Three-index conditions on a few orbitals: InF, (8e, 7o)

The bond length is set to 2.00 Å. H is the Coulomb Hamiltonian of 8 electrons in the 7 natural orbitals of a ¹A₁ CASSCF/def2-SVP (core potential on In) solution, with 11 inner orbitals (6 a₁, 1 a₂, 2 b₁, 2 b₂) kept full. This finite model is defined by its integrals in double precision, and its lower bounds say nothing about the continuum.

Orbitals (C2v labels; main atomic weights; outer means beyond the valence shells):
1 (a₁): F 2sσ
2 (b₁), 3 (b₂): F 2pπ
4 (a₁): σ on F; F 2p 84%, In 5p 10%
5 (a₁): partly outer F pσ
6 (b₁), 7 (b₂): outer F pπ

The determinant Φ with occupations |2222000⟩ lies at −288.6176 hartree. E is H's lowest singlet eigenvalue, in millihartree (mEh) from there, and −E will be called the correlation energy. On which orbitals must T1 and T2′ be imposed to mend the DQG lower bound?

Energy bounds are rounded outwards (lower ones down, upper ones up). The gaps and percentages that follow come from the printed numbers.

⟨H⟩ is linear in the one- and two-electron density matrices (the moments), so its minimum under conditions that every state obeys is a lower bound, here certified in interval arithmetic. The minimizing moments are called the optimum. With annihilators a, occupations n = a†a and their total N, ⟨B†B⟩ ≥ 0 for any linear combination B of monomials aa (D), a†a† (Q) or a†a (G). For aaa (T1) or a†aa (T2), the three-electron terms cancel in ⟨B†B + BB†⟩ ≥ 0. T2′ is ⟨B†B + CC†⟩ ≥ 0, where C is of type a†aa and B adds single annihilators to it. The moments are spin-invariant, and obey the sum rules ⟨X(N − 8)⟩ = ⟨XS_z⟩ = 0 for X = 1 or a†a.

Full CI (142 ¹A₁ functions) gives a state Ψ with the leading weights |2222000⟩ 0.970, |2121110⟩ 0.0060, |2211101⟩ 0.0060, |2112011⟩ 0.0055, |2220200⟩ 0.0044, |2022020⟩ 0.0032 and occupations 1.999, 1.981, 1.981, 1.978, 0.022, 0.019, 0.019. Ψ proves E ≤ −100.947 and is numerically exact, so a lower bound's gap to that is its own slack. DQG gives E ≥ −102.96 in 0.1 s, a gap of 2.013 mEh, or 2.0% of the correlation energy.

Restricted to k orbitals, T1 and T2′ are matrices with one row for each operator, or k(2k² − k + 1) spin-adapted rows. The DQG optimum, with (uncertified) occupations 1.999, 1.980, 1.980, 1.977, 0.024, 0.020, 0.020, violates them by over 10⁻⁵ on 7 of the 21 pairs, 27 of the 35 triples and 35 of the 35 quadruples of orbitals. An eigenvalue is the least value of a condition's mean square over B with coefficients of norm 1. Each line below adds the conditions on one of the most violated sets to DQG, or on all sets of a size at once, as separate matrices.
orbitals | rows | lowest eigenvalue | E ≥ | DQG gap closed
{1,2} | 14 | −0.00013 | −102.930 | 1.5%
{1,3} | 14 | −0.00013 | −102.930 | 1.5%
{1,4,5} | 48 | −0.00026 | −102.733 | 11%
{1,2,4} | 48 | −0.00017 | −102.899 | 3.0%
{1,3,4} | 48 | −0.00017 | −102.899 | 3.0%
{1,4,5,6} | 116 | −0.00026 | −102.723 | 12%
{1,4,5,7} | 116 | −0.00026 | −102.723 | 12%
{1,2,4,5} | 116 | −0.00026 | −102.718 | 12%
{1,3,4,5} | 116 | −0.00026 | −102.718 | 12%
all pairs | 294 | – | −102.837 | 6.1%
all triples | 1680 | – | −102.707 | 13%
all quadruples | 4060 | – | −102.606 | 18%

Now grow the best of those quadruples, 1 [F 2sσ], 2 [F 2pπ], 4 [σ on F] and 5 [partly outer F pσ], by adding each time the orbital that exposes the lowest eigenvalue. The DQG optimum violates T1 on the set. For B = a₅↓a₅↑a₄↑ (braces are anticommutators), {B†, B} = n₄↑n₅↑n₅↓ + (1−n₄↑)(1−n₅↑)(1−n₅↓) = 1 − n₄↑ − n₅↑ − n₅↓ + n₄↑n₅↑ + n₄↑n₅↓ + n₅↑n₅↓ has the mean 0.00032 in Ψ, but −0.00004 in that optimum.
The DQG optimum violates T2′ on the set. Take B₁ = a†₁↓a₅↑a₄↓ and B₂ = a†₁↓a₅↓a₁↑.
rounded mean of | Ψ | DQG
{B₁†, B₁} = (1−n₁↓)n₄↓n₅↑ + n₁↓(1−n₄↓)(1−n₅↑) = n₁↓ − n₁↓n₄↓ − n₁↓n₅↑ + n₄↓n₅↑ | 0.00607 | 0.00618
{B₂†, B₂} = n₁↑(1−n₁↓)n₅↓ + (1−n₁↑)n₁↓(1−n₅↓) | 0.00007 | −0.00002
{B₁†, B₂} = [(1−n₁↓) + n₁↓]a†₄↓a†₅↑a₅↓a₁↑ = a†₄↓a†₅↑a₅↓a₁↑ | 0.00035 | 0.00062
The last column's −0.00002 for B₂ is already impossible, and the cross term makes it worse. For B = B₁ − 6B₂, ⟨B†B + BB†⟩ = 0.00618 − 36×0.00002 − 12×0.00062 = −0.00198, against 0.00439 in Ψ. With 116 rows on {1,2,4,5} (0.2 s), E ≥ −102.718: 12% of the DQG gap is closed.

Adding orbital 3, 6 or 7 would expose an eigenvalue of −0.00014, −0.00031 or −0.00005, so 6 [outer F pπ] is next. The previous optimum violates T1 on the enlarged set. Take B₁ = a₆↑a₁↓a₁↑ and B₂ = a₆↑a₂↓a₂↑.
rounded mean of | Ψ | optimum
{B₁†, B₁} = n₁↑n₁↓n₆↑ + (1−n₁↑)(1−n₁↓)(1−n₆↑) = 1 − n₁↑ − n₁↓ − n₆↑ + n₁↑n₁↓ + n₁↑n₆↑ + n₁↓n₆↑ | 0.00960 | 0.00989
{B₂†, B₂} = n₂↑n₂↓n₆↑ + (1−n₂↑)(1−n₂↓)(1−n₆↑) | 0.00029 | 0.00002
{B₁†, B₂} = [n₆↑ + (1−n₆↑)]a†₁↑a†₁↓a₂↓a₂↑ = a†₁↑a†₁↓a₂↓a₂↑ | 0.00063 | 0.00073
In the last column the cross term's size exceeds the Cauchy–Schwarz limit √(0.00989×0.00002) = 0.00044. For B = B₁ − 10B₂, ⟨B†B + BB†⟩ = 0.00989 + 100×0.00002 − 20×0.00073 = −0.00271, against 0.02600 in Ψ.
The previous optimum violates T2′ on the enlarged set. Take B₁ = a†₁↓a₆↑a₂↑ and B₂ = a†₁↓a₅↑a₁↑.
rounded mean of | Ψ | optimum
{B₁†, B₁} = (1−n₁↓)n₂↑n₆↑ + n₁↓(1−n₂↑)(1−n₆↑) = n₁↓ − n₁↓n₂↑ − n₁↓n₆↑ + n₂↑n₆↑ | 0.000421 | 0.000370
{B₂†, B₂} = n₁↑(1−n₁↓)n₅↑ + (1−n₁↑)n₁↓(1−n₅↑) | 0.000054 | 0.000041
{B₁†, B₂} = [(1−n₁↓) + n₁↓]a†₂↑a†₆↑a₅↑a₁↑ = a†₂↑a†₆↑a₅↑a₁↑ | 0.000074 | 0.000155
In the last column the cross term's size exceeds the Cauchy–Schwarz limit √(0.000370×0.000041) = 0.000123. For B = B₁ − 2B₂, ⟨B†B + BB†⟩ = 0.000370 + 4×0.000041 − 4×0.000155 = −0.000086, against 0.000341 in Ψ. With 230 rows on {1,2,4,5,6} (0.3 s), E ≥ −102.557: 20% of the DQG gap is closed.

Adding orbital 3 or 7 would expose an eigenvalue of −0.00009 or −0.00006, so 3 [F 2pπ] is next. The previous optimum violates T1 on the enlarged set. Take B₁ = a₄↑a₁↓a₁↑, B₂ = a₄↑a₃↓a₃↑, B₃ = a₆↑a₅↓a₂↑ and B₄ = a₅↓a₅↑a₄↑, with {B₁†, B₃} = {B₂†, B₃} = 0.
rounded mean of | Ψ | optimum
{B₁†, B₁} = n₁↑n₁↓n₄↑ + (1−n₁↑)(1−n₁↓)(1−n₄↑) = 1 − n₁↑ − n₁↓ − n₄↑ + n₁↑n₁↓ + n₁↑n₄↑ + n₁↓n₄↑ | 0.988737 | 0.988256
{B₂†, B₂} = n₃↑n₃↓n₄↑ + (1−n₃↑)(1−n₃↓)(1−n₄↑) | 0.977034 | 0.976058
{B₃†, B₃} = n₂↑n₅↓n₆↑ + (1−n₂↑)(1−n₅↓)(1−n₆↑) | 0.000401 | 0.000479
{B₄†, B₄} = n₄↑n₅↑n₅↓ + (1−n₄↑)(1−n₅↑)(1−n₅↓) | 0.000324 | 0.000130
{B₁†, B₂} = [n₄↑ + (1−n₄↑)]a†₁↑a†₁↓a₃↓a₃↑ = a†₁↑a†₁↓a₃↓a₃↑ | 0.000628 | 0.000717
{B₁†, B₄} = [n₄↑ + (1−n₄↑)]a†₁↑a†₁↓a₅↓a₅↑ = a†₁↑a†₁↓a₅↓a₅↑ | −0.006939 | −0.006846
{B₂†, B₄} = [n₄↑ + (1−n₄↑)]a†₃↑a†₃↓a₅↓a₅↑ = a†₃↑a†₃↓a₅↓a₅↑ | −0.009400 | −0.008765
{B₃†, B₄} = −[n₅↓ + (1−n₅↓)]a†₂↑a†₆↑a₅↑a₄↑ = −a†₂↑a†₆↑a₅↑a₄↑ | −0.000182 | −0.000169
For B = B₁ + B₂ + 29B₃ + 90B₄, the last column gives ⟨B†B + BB†⟩ = 0.988256 + 0.976058 + 841×0.000479 + 8100×0.000130 + 2×0.000717 − 180×0.006846 − 180×0.008765 − 5220×0.000169 = −0.270573, against 1.037608 in Ψ.
The previous optimum violates T2′ on the enlarged set. Take B₁ = n₁↑a₃↑, B₂ = n₁↓a₃↑ and B₃ = a†₁↓a₃↓a₁↑.
rounded mean of | Ψ | optimum
{B₁†, B₁} = n₁↑n₃↑ + n₁↑(1−n₃↑) = n₁↑ | 0.999737 | 0.999685
{B₂†, B₂} = n₁↓n₃↑ + n₁↓(1−n₃↑) | 0.999737 | 0.999685
{B₃†, B₃} = n₁↑(1−n₁↓)n₃↓ + (1−n₁↑)n₁↓(1−n₃↓) | 0.000057 | 0.000006
{B₁†, B₂} = n₁↑n₁↓n₃↑ + n₁↑n₁↓(1−n₃↑) = n₁↑n₁↓ | 0.999677 | 0.999628
{B₁†, B₃} = −a†₁↓a₃↓a₁↑a†₁↑a†₃↑a₁↑ = a†₁↓a†₃↑a₃↓a₁↑ | 0.000002 | 0.000051
{B₂†, B₃} = −a†₁↓a†₃↑a₁↓a†₁↓a₃↓a₁↑ = −a†₁↓a†₃↑a₃↓a₁↑ | −0.000002 | −0.000051
For B = B₁ − B₂ − B₃, the last column gives ⟨B†B + BB†⟩ = 0.999685 + 0.999685 + 0.000006 − 2×0.999628 − 2×0.000051 − 2×0.000051 = −0.000084, against 0.000169 in Ψ. With 402 rows on {1,2,3,4,5,6} (0.5 s), E ≥ −102.527: 22% of the DQG gap is closed.

Orbital 7 [outer F pπ] comes last. With 644 rows on {1,2,3,4,5,6,7} (1.1 s), E ≥ −101.168: 89% of the DQG gap is closed, and 0.221 mEh (0.22% of the correlation energy) is left.

Leaving one orbital out loses part of the full gain, from DQG to T1 and T2′ on all orbitals:
orbital | occupation in Ψ | E ≥ | share of the full gain lost
1 [F 2sσ] | 1.999 | −102.562 | 78%
2 [F 2pπ] | 1.981 | −102.533 | 76%
3 [F 2pπ] | 1.981 | −102.533 | 76%
4 [σ on F] | 1.978 | −102.655 | 83%
5 [partly outer F pσ] | 0.022 | −102.704 | 86%
6 [outer F pπ] | 0.019 | −102.527 | 76%
7 [outer F pπ] | 0.019 | −102.527 | 76%